A moment bootstrap for the extended Hubbard model on the square bilayer at n = 1/4

Spin-½ electrons move on an infinite two-dimensional lattice with sites A and B in each cell. Each cell's bonds, with the far end's cell offset in brackets, are of two types:
  α: A–A(1,0), B–B(1,0), A–A(0,1), B–B(0,1)
  β (between the layers): A–B
Each site has five bonds.

  H = Σ_bonds [−t T_ij + V n_i n_j] + Σ_sites U d_i,

with T_ij = Σ_σ (c†_iσ c_jσ + h.c.), n_i = n_i↑ + n_i↓ and d_i = n_i↑ n_i↓. Here t = 1, V = −0.5 and U = 8. There are n = 1/4 electrons per site, or 1/2 per cell, and e is the ground-state energy per site. Which families of operators raise the lower bound on e most?

Bounds on e are rounded outwards (lower ones down, upper ones up), and a tiny safety margin can shift even round values. Gaps and percentages come from the rounded bounds.

For any operators O_a, the matrix ⟨O_a† O_b⟩ is positive semidefinite. The expectation values (moments) of a ground state averaged over the symmetries of H obey this. So the least energy of all symmetric moments that do, and that have the given density, is a lower bound, which a sum of squares certifies. Sites are named by position, so B10 is site B of cell (1,0). The equation of motion
  [c↑(A11), H] = −[c↑(A01) + c↑(A10) + c↑(B11) + c↑(A12) + c↑(A21)] + 8 n↓(A11) c↑(A11) − 0.5 [n(A01) + n(A10) + n(B11) + n(A12) + n(A21)] c↑(A11)
suggests which O to try.

Positive density matrices on single bonds, kept throughout, give e ≥ −1.2501. At that optimum the amplitudes g = ⟨c†_i↑ c_j↑⟩ around a site have Σg² = 5 × 0.125² ≈ 0.078, within Pauli's limit ⟨n↑⟩(1 − ⟨n↑⟩) = 0.125 × 0.875 ≈ 0.109. Operators are taken from windows: those of radius 0 to 2, counted in bonds, around the sites A00 B00 hold 2, 10 and 26 sites. Taking as O every c_i and c†_i in the largest window gives −1.0733. That optimum has Σg² = 5 × 0.097² ≈ 0.047. The site is empty, spin up, spin down or doubly occupied with probabilities 0.756, 0.119, 0.119 and 0.006, for which Cauchy–Schwarz allows 0.119(√0.756 + √0.006)² ≈ 0.107. Adding b_iσ = (2n_i,−σ − 1)c_iσ gives −1.0368. With windows of radius 0, 1 and 2 this bound is −1.2501, −1.1664 and −1.0368.

Upper bounds come from trial states. Uncorrelated sites, filled at random so as to minimize just the on-site terms, have energy −5/64. A Hartree–Fock state with no appreciable local spins and about equal densities on all sites gives e ≤ −0.8462. Separate strips holding 4/5 of the bonds, in matrix-product states of bond dimension 50, give e ≤ −0.8153. A gap is the distance from a lower bound to −0.8462, relative to the energy −5/64 + 0.8462 ≈ 0.7681 gained over the uncorrelated sites.

Each round now tries every remaining family and keeps the best. One-site operators fill the window of radius 2, and the others that of radius 1, which has 13 bonds. Here a pair i, j is a bond; a triple i, j, k is any three connected sites; l is two bonds from i; ñ_i = n_i − 1; S is the spin. Adjoints and all spin components are included. The 4-site ρ is the density matrix of the sites A00 B00 A01 B01. A ground state also has ⟨[H, O]⟩ = 0, which is tried for number-conserving O of low degree whose equation needs no new moments. Trials above a size limit were skipped. Each entry is the rise of the rounded lower bound, in percent of the distance 0.1906 from −1.0368 to the upper bound, and 0 stands for anything under 0.05.
family | new moments at first | round 1 | round 2 | round 3 | round 4
{n_i, n_i², S_i, c†_i c_j} | 147 | 0.8 | 4.2 | 0.5 | 0.4
{c_i c_i, c_i c_j} | 53 | 0 | 0 | 0.8 | kept
ñ_i c_j | 97 | 9.9 | kept | kept | kept
S_i c_j | 118 | 5.3 | 12.5 | not tried | not tried
c†_i c_j c_j | 97 | 2.1 | 1.9 | not tried | not tried
c†_i c_j c_k | 1131 | 1.6 | 15.7 | kept | kept
ñ_i ñ_j c_k | 738 | 0.2 | 3.5 | not tried | not tried
S_i c_l | 205 | 1.5 | 0.7 | not tried | not tried
S_i S_l | 53 | 0 | 0 | 0 | 0
4-site ρ | 275 | 7.7 | 4.0 | not tried | not tried
⟨[H, O]⟩ = 0 | 0 | no equations | no equations | 0.4 | 0.2
Once ñ_i c_j is in, the gain from c†_i c_j c_k grows from 1.6% to 15.7%. Once ñ_i c_j is in, the gain from S_i c_j grows from 5.3% to 12.5%. Most of what {n_i, n_i², S_i, c†_i c_j} offered in round 2 is also supplied by c†_i c_j c_k.

In the ladder each row adds to those above it. The last columns are some uncertified means at one optimum. Sums and limits use their unrounded values.
added | moments | largest matrix | seconds for this solve alone | lower bound | gap | d_i | T_ij on α | n_i n_j on α | T_ij on β | S_i·S_j on β | Σg² | its Cauchy–Schwarz limit
bonds only | 18 | 4 | <0.1 | −1.2501 | 53% | 0.000 | 0.500 | 0.000 | 0.500 | 0.000 | 0.078 | 0.094
c_i | 33 | 26 | <0.1 | −1.0733 | 30% | 0.006 | 0.389 | 0.118 | 0.389 | −0.088 | 0.047 | 0.107
b_i | 63 | 52 | <0.1 | −1.0368 | 25% | 0.003 | 0.399 | 0.068 | 0.331 | −0.093 | 0.047 | 0.104
ñ_i c_j | 160 | 78 | 0.2 | −1.0180 | 22% | 0.001 | 0.373 | 0.070 | 0.389 | −0.052 | 0.044 | 0.101
c†_i c_j c_k | 1431 | 246 | 24 | −0.9880 | 18% | 0.003 | 0.380 | 0.058 | 0.349 | −0.021 | 0.044 | 0.103
{c_i c_i, c_i c_j} | 1455 | 246 | 25 | −0.9864 | 18% | 0.003 | 0.379 | 0.057 | 0.352 | −0.018 | 0.044 | 0.103
{n_i, n_i², S_i, c†_i c_j} | 1541 | 246 | 30 | −0.9857 | 18% | 0.003 | 0.380 | 0.057 | 0.346 | −0.016 | 0.044 | 0.103
A spin with five neighbours has Σ_j S_i·S_j ≥ −1.75. In the row 'c_i', a site holds a spin with probability 0.238, which allows −0.417, yet the sum is −0.441. The later rows respect this to 0.01.

From the bound −0.9857 after round 4, leaving out c_i costs 0.0897; ñ_i c_j costs 0.0202; c†_i c_j c_k costs 0.0177; b_i costs 0.0142; {c_i c_i, c_i c_j} costs 0.0014; {n_i, n_i², S_i, c†_i c_j} costs 0.0007.

The gap 0.1395 of the best bound splits among the terms of H by the difference of their uncertified means:
term | coefficient per site | mean in the bound | in the best trial state | part of the gap
d_i | 8 | 0.0026 | 0.0156 | 0.104
T_ij on α bonds | −2 | 0.3804 | 0.3595 | 0.042
n_i n_j on α bonds | −1 | 0.0568 | 0.0463 | 0.011
T_ij on β bonds | −0.5 | 0.3464 | 0.3898 | −0.022
n_i n_j on β bonds | −0.25 | 0.0627 | 0.0435 | 0.005

Result: −0.9857 ≤ e ≤ −0.8462, a gap of 18%.